Weighted clusters for a compass-type model on the J₁–J₂ square lattice, K = (−1, −1)

Spins 1/2 with Pauli matrices σ = (X, Y, Z) sit on the infinite J₁–J₂ square lattice. Its 2D cell has one site (A), and A(1,0) is A shifted by (1,0) cells. Each cell's four bonds form two symmetry classes:
class 1, K₁ = −1: x-bonds A–A(1,0), A–A(0,1) (first neighbours, making a connected net)
class 2, K₂ = −1: y-bonds A–A(1,1), A–A(1,−1) (second neighbours, making separate nets)
H = Σ K σᵞᵢσᵞⱼ counts each bond once. Here γ is the bond's own axis. Bound the ground-state energy per site, e.

Bounds are rounded outwards (lower ones down, upper ones up), and a tiny safety margin can shift even round values. Unless stated otherwise, gaps and percentages come from the printed numbers.

Let k₁, k₂ be the means of ⟨σᵞσᵞ⟩ over each class. Then e = −2k₁ − 2k₂. A site's half of its bonds splits by axis into anticommuting sums, with norms (2, 2) at A. Their squares add, so e ≥ −√(2² + 2²) ≥ −2.8285.

Any state bounds e from above. These repeat a unit along the given cell vectors, perhaps with commuting or disjoint gates on top, so that interval arithmetic can evaluate them on the infinite lattice.
optimized unit | repeated by | e ≤
one unentangled spin | (1,0) (0,1) | −2 + 10⁻⁶
one spin with 4 commuting gates exp(−iθSᶻSᶻ), one a bond, in local axes | (1,0) (0,1) | −2.1331
one 16-site cluster | (4,0) (0,4) | −2.1021
one 16-site cluster joined by three 4-site gates | (4,0) (0,4) | −2.1353

For Anderson's cluster bound, spread one cell's total couplings, −2 for k₁ and −2 for k₂, over the matching terms in a cluster, to make an operator W. Averaged over its symmetry copies, ⟨W⟩ = e in the ground state, so e ≥ λ for its lowest eigenvalue λ. The weights can be tuned, and other terms added with weights that cancel over equivalent places, since neither changes that average. These are six of 50 clusters tried with tuned weights, each the best trade-off of bound and simplicity in its size range, except IV, picked as a weaker contrast:
I, a triangle with two of its twelve neighbours: A, A(1,0), A(0,−1), A(1,1), A(−1,−1)
II, A with six of its eight neighbours: A, A(−1,0), A(1,0), A(0,1), A(0,−1), A(−1,1), A(−1,−1)
III, A with its eight neighbours: A, A(1,0), A(−1,0), A(0,1), A(0,−1), A(1,1), A(1,−1), A(−1,1), A(−1,−1)
IV, A with four of its eight neighbours and four further sites: A, A(1,0), A(−1,0), A(0,1), A(0,−1), A(2,0), A(−2,0), A(0,2), A(0,−2)
V, a class-1 bond with nine of its ten neighbours: A, A(1,0), A(−1,0), A(0,1), A(0,−1), A(1,1), A(1,−1), A(−1,1), A(−1,−1), A(2,1), A(2,−1)
VI, a class-2 bond with its twelve neighbours: A, A(1,1), A(1,0), A(0,1), A(−1,−1), A(2,2), A(−1,0), A(0,−1), A(2,1), A(1,2), A(2,0), A(1,−1), A(−1,1), A(0,2)

The table has certified lower bounds on e, with the number of free weights in brackets. The gap is from a row's best bound to the best trial state's energy, relative to that energy's magnitude, 2.1353.
cluster | sites | bonds by class | equal weights | tuned weights | added pair terms | added four-site terms | gap | seconds
I | 5 | 4+3 | −2.5467 | −2.5422 (2) | −2.4528 (6) | −2.4495 (12) | 15% | <0.1
II | 7 | 8+6 | −2.4167 | −2.3837 (6) | −2.3778 (27) | not run | 11% | 0.4
III | 9 | 12+8 | −2.3328 | −2.3103 (2) | −2.2773 (9) | −2.2662 (81) | 6.1% | 2
IV | 9 | 8+4 | −2.6132 | −2.6132 (1) | −2.3768 (6) | −2.3637 (12) | 11% | 0.4
V | 11 | 14+10 | −2.3219 | −2.2684 (11) | −2.2488 (69) | not run | 5.3% | 41
VI | 14 | 20+16 | −2.2774 | −2.2374 (10) | −2.2150 (60)* | not run | 3.7% | 56
A * marks a search that stopped early. On VI, tuned weights close 28% of the gap from −2.2774 and added pair terms 16%.

Number the sites of VI from 1 to 14. Each row's terms share its weight evenly.
for | terms | equal weight | mean in a ground state of that W | tuned weight
k₁ | 1–3, 1–4, 2–3, 2–4 | −0.4 | 0.581 | −0.87
k₁ | 1–7, 1–8, 2–9, 2–10 | −0.4 | 0.616 | −0.46
k₁ | 3–11, 3–12, 4–13, 4–14 | −0.4 | 0.611 | −0.47
k₁ | 5–7, 5–8, 6–9, 6–10 | −0.4 | 0.717 | −0.12
k₁ | 7–13, 8–12, 9–11, 10–14 | −0.4 | 0.629 | −0.08
k₂ | 1–2 | −0.125 | 0.505 | −0.27
k₂ | 1–5, 2–6 | −0.25 | 0.497 | −0.2
k₂ | 1–12, 1–13, 2–11, 2–14 | −0.5 | 0.536 | −0.5
k₂ | 3–4 | −0.125 | 0.477 | −0.29
k₂ | 3–8, 3–9, 4–7, 4–10 | −0.5 | 0.466 | −0.63
k₂ | 7–8, 9–10 | −0.25 | 0.479 | −0.07
k₂ | 11–12, 13–14 | −0.25 | 0.588 | −0.04
Equal weights let k₁ be 0.581 on 1–3 but 0.717 on the equivalent 5–7. Tuning gives these two terms the weights −0.22 and −0.030, and both means become 0.611 in a mixture of the tuned W's lowest states. With these rounded weights, interval Cholesky factorization proves W ≥ −2.2374, so e ≥ −2.2374.

That optimum still tells apart operators that the lattice makes equivalent. Added terms equalize the sets (a), (b) and (c) in turn, each the best of up to four tried, using ten of the 50 further free weights.
set | added terms | mean just before its turn | weight
(a) | X₁X₂ | 0.607 | −0.08
(a) | X₂X₆, X₁X₅ | 0.578 | −0.08
(a) | X₁X₁₂, X₂X₁₁, X₁X₁₃, X₂X₁₄ | 0.605 | −0.14
(a) | X₃X₄ | 0.630 | 0.07
(a) | X₃X₉, X₄X₁₀, X₄X₇, X₃X₈ | 0.630 | 0.16
(a) | X₇X₈, X₉X₁₀ | 0.652 | 0.08
(a) | X₁₁X₁₂, X₁₃X₁₄ | 0.621 | −0.01
(b) | Y₁Y₁₁, Y₁Y₁₄, Y₂Y₁₂, Y₂Y₁₃ | 0.477 | −0.16
(b) | Y₃Y₁₀, Y₄Y₉, Y₃Y₇, Y₄Y₈ | 0.496 | 0.02
(b) | Y₅Y₁₂, Y₅Y₁₃, Y₆Y₁₁, Y₆Y₁₄ | 0.542 | 0.14
(c) | Z₁Z₆, Z₂Z₅ | −0.023 | 0.06
(c) | Z₇Z₁₀, Z₈Z₉ | −0.107 | −0.03
(c) | Z₁₂Z₁₃, Z₁₁Z₁₄ | −0.106 | −0.03
The twelve earlier weights are now −0.92, −0.73, −0.25, −0.03, −0.07, −0.37, −0.34, −0.67, −0.19, −0.38, −0.06, 0.01. With this rounding, W ≥ −2.2237, so e ≥ −2.2237, a gain of 0.0137. With unrounded weights, the three steps bring 46%, 35% and 19% of the gain. The table's −2.2150 comes from a separate certificate, with all 60 free weights tuned to seven decimals.

The best lower bound is the table's entry for VI with added pair terms, whose certificate isn't printed. So −2.2150 ≤ e ≤ −2.1353, which is 0.1353 to 0.2150 below the unentangled state's −2. Diagonalizing 16 sites with periods (4,0) (0,4) gives an uncertified −2.1998.
uncertified mean | optimum of cluster VI | best trial state | difference × coefficient in e
k₁ | 0.5535 | 0.1482 | 0.8106
k₂ | 0.5534 | 0.9194 | −0.7320
The last column adds up to 0.0786, which differs from cluster VI's gap of 0.0797 as its optimum's means are only approximate.

Retuning cluster V, without added terms, at other values of K₂ gives these bounds, beside its uncertified means:
K₂ | e ≥ | k₁ | k₂
−1.75 | −3.5947 | 0.11 | 0.97
−1.5 | −3.1156 | 0.14 | 0.95
−1.25 | −2.6523 | 0.21 | 0.89
−0.75 | −2.1073 | 0.91 | 0.19
−0.5 | −2.0396 | 0.97 | 0.09
0 | −2.0001 | 1.00 | 0.00
Used as a trial state at another K₂, the original ground state has energy e + (2k₂)(K₂ + 1), which can't be below that row's bound. Since e ≤ −2.1353, K₂ = −0.5 gives k₂ ≥ (−2.0396 + 2.1353)/1 ≥ 0.095 and K₂ = −1.75 gives k₂ ≤ (−3.5947 + 2.1353)/(−1.5) ≤ 0.973.